Temple and Schur bounds for Cr₅ as a 5-site fragment of the triangular lattice

All 5 sites are Cr³⁺ (s = 3/2). H = Σ J Sᵢ·Sⱼ over 6 bonds (model values, cm⁻¹):
J = 12 on 1–3, 2–3, 3–5
J = 10 on 3–4
J = 8 on 2–4
J = 6 on 1–2
Bound E(S), the lowest energy of total spin S, and find the ground state's spin.

Bounds are rounded outwards (lower ones down, upper ones up), and the squared elements w and the terms of Schur's sum are rounded up. Errors and differences come from the printed numbers.

With S(…) summing spins, H is H₀ = 6 S(1,4)·S₂ + 12 S(1,2,4,5)·S₃ plus V = 2 S₂·S₄ − 2 S₃·S₄. If S(1,4), S(1,2,4) and S(1,2,4,5) have spins a, b and c, H₀ has Kambe's levels ε = −3 a(a+1) + 3 b(b+1) − 6 c(c+1) + 6 S(S+1) − 33.75. Piece by piece,
  2 S₂·S₄ ≥ −2×(3/2)×(3/2 + 1) = −7.5
  −2 S₃·S₄ ≥ −2×(3/2)×(3/2) = −4.5
So V ≥ −7.5 − 4.5 = −12.

By Weyl, a sector's nth level is at least its nth ε − 12; ρ is this bound for n = 2. Its first Kambe state has ⟨H⟩ = η ≥ E, where each bond of V adds J × projection factors × the dot product of the groups it joins. V's squared elements w to other states follow from 6j symbols, and only nonzero ones are listed. Temple gives E ≥ η − Σw/(ρ − η) if η < ρ. The Schur complement gives E ≥ L if L < ρ and Σ w/(ε − 12 − L) ≤ η − L.

S = 5/2, 36 multiplets: (a, b, c) = (3, 5/2, 4) at ε = −111, (2, 5/2, 4) at −93, (3, 7/2, 4) at −90, (1, 5/2, 4) at −81, …
  η = −111 + 2×(1/2)×(−7/2) − 2×(17/56)×(−15/2) = −6157/56, between −109.94643 and −109.94642, and ρ = −105.
  To (2, 5/2, 4) at −93: w = (28×2 + 15×2)²×1/490 < 15.094
  To (3, 7/2, 4) at −90: w = 2²×6075/50176 < 0.4843
  To (3, 3/2, 3) at −78: w = 2²×27/56 < 1.9286
  To (2, 7/2, 4) at −72: w = 2²×81/50176 < 0.0064573
  To (3, 5/2, 3) at −63: w = 2²×23409/87808 < 1.0664
  To (2, 3/2, 3) at −60: w = 2²×27/40 = 2.7
  To (2, 5/2, 3) at −45: w = 2²×81/3430 < 0.094461
  To (3, 7/2, 3) at −42: w = 2²×675/351232 < 0.0076873
  To (2, 7/2, 3) at −24: w = 2²×9/351232 < 0.0001025
  Temple: E ≥ −109.94643 − 21.3820081/4.94642 ≥ −114.270.
  Schur: L = −112.258 works, as 15.094/7.258 + 0.4843/10.258 + 1.9286/22.258 + 0.0064573/28.258 + 1.0664/37.258 + 2.7/40.258 + 0.094461/55.258 + 0.0076873/58.258 + 0.0001025/76.258 ≤ 2.07964 + 0.04722 + 0.08665 + 0.00023 + 0.02863 + 0.06707 + 0.00171 + 0.00014 + 0.00001 = 2.3113 ≤ 2.31157.

S = 3/2, 34 multiplets: (a, b, c) = (3, 3/2, 3) at ε = −108, (3, 5/2, 3) at −93, (2, 3/2, 3) at −90, (1, 3/2, 3) at −78, …
  η = −108 + 2×(1/2)×(−6) − 2×(2/5)×(−6) = −109.2, and ρ = −105.
  To (3, 5/2, 3) at −93: w = 2²×6/25 = 0.96
  To (2, 3/2, 3) at −90: w = (5×2 + 4×2)²×63/2000 = 10.206
  To (2, 5/2, 3) at −75: w = 2²×3/500 = 0.024
  To (3, 3/2, 2) at −72: w = 2²×63/125 = 2.016
  To (2, 1/2, 2) at −63: w = 2²×441/800 = 2.205
  To (3, 5/2, 2) at −57: w = 2²×3/500 = 0.024
  To (2, 3/2, 2) at −54: w = 2²×441/10000 = 0.1764
  To (2, 5/2, 2) at −39: w = 2²×3/20000 = 0.0006
  Temple: E ≥ −109.2 − 15.612/4.2 ≥ −112.918.
  Schur: L = −110.687 works, as 0.96/5.687 + 10.206/8.687 + 0.024/23.687 + 2.016/26.687 + 2.205/35.687 + 0.024/41.687 + 0.1764/44.687 + 0.0006/59.687 ≤ 0.1689 + 1.1749 + 0.0011 + 0.0756 + 0.0618 + 0.0006 + 0.004 + 0.0001 = 1.487 ≤ 1.487.

S = 7/2, 30 multiplets: (a, b, c) = (3, 7/2, 5) at ε = −108, (2, 7/2, 5) at −90, (3, 9/2, 5) at −81, (3, 5/2, 4) at −69, …
  η = −108 + 0 − 2×(4/15)×(−9) = −103.2, and ρ = −102.
  To (2, 7/2, 5) at −90: w = (5×2 + 2×2)²×27/400 = 13.23
  To (3, 9/2, 5) at −81: w = 2²×9/200 = 0.18
  To (3, 5/2, 4) at −69: w = 2²×33/64 = 2.0625
  To (2, 5/2, 4) at −51: w = 2²×33/40 = 3.3
  To (3, 7/2, 4) at −48: w = 2²×44/225 < 0.7823
  To (2, 7/2, 4) at −30: w = 2²×11/1200 < 0.03667
  To (3, 9/2, 4) at −21: w = 2²×7/14400 < 0.001945
  Temple: E ≥ −103.2 − 19.593415/1.2 ≥ −119.528.
  Schur: L = −106.398 works, as 13.23/4.398 + 0.18/13.398 + 2.0625/25.398 + 3.3/43.398 + 0.7823/46.398 + 0.03667/64.398 + 0.001945/73.398 ≤ 3.0082 + 0.0135 + 0.0813 + 0.0761 + 0.0169 + 0.0006 + 0.0001 = 3.1967 ≤ 3.198.

S = 9/2, 20 multiplets: (a, b, c) = (3, 9/2, 6) at ε = −99, (3, 7/2, 5) at −54, (2, 7/2, 5) at −36, (3, 9/2, 5) at −27, …
  η = −99 + 2×(1/2)×(9/2) − 2×(1/4)×(−21/2) = −89.25, and ρ = −66.
  To (3, 7/2, 5) at −54: w = 2²×117/352 < 1.33
  To (2, 7/2, 5) at −36: w = 2²×351/352 < 3.989
  To (3, 9/2, 5) at −27: w = 2²×117/704 < 0.6648
  Temple: E ≥ −89.25 − 5.9838/23.25 ≥ −89.508.
  Schur: L = −89.417 works, as 1.33/23.417 + 3.989/41.417 + 0.6648/50.417 ≤ 0.0568 + 0.0964 + 0.0132 = 0.1664 ≤ 0.167.

Diagonalization certifies −110.92689 ≤ E(5/2) ≤ −110.92688. Errors from that upper end, relative to η − E ≈ −109.94642 + 110.92688 = 0.98046, with Schur and Ritz keeping the lowest Kambe states exactly:
  Weyl: ≥ −123 (1231%)
  Temple: ≥ −114.270 (341%)
  1 state: ≥ −112.258 (136%), ≤ −109.94642 (100%)
  2 states: ≥ −111.044 (12%), ≤ −110.695 (24%)
  3 states: ≥ −110.994 (6.8%), ≤ −110.724 (21%)
  5 states: ≥ −110.952 (2.6%), ≤ −110.816 (11%)
  9 states: ≥ −110.9283 (0.14%), ≤ −110.9197 (0.73%)
  16 states: ≥ −110.92692 (<0.01%), ≤ −110.92671 (0.017%)
With the true second level, about −92.142, in place of ρ, Temple's formula would give −109.94642 − 21.3820081/17.80442 ≈ −111.147, an error of 22%.

For other spins Weyl gives E(1/2) ≥ −102 from (3, 3/2, 2), E(11/2) ≥ −45 from (3, 9/2, 6), E(13/2) ≥ 33 from (3, 9/2, 6), and no less for the rest. So S = 5/2 is lowest, by between −110.687 + 110.92688 = 0.23988 and −109.2 + 110.92689 = 1.72689 cm⁻¹.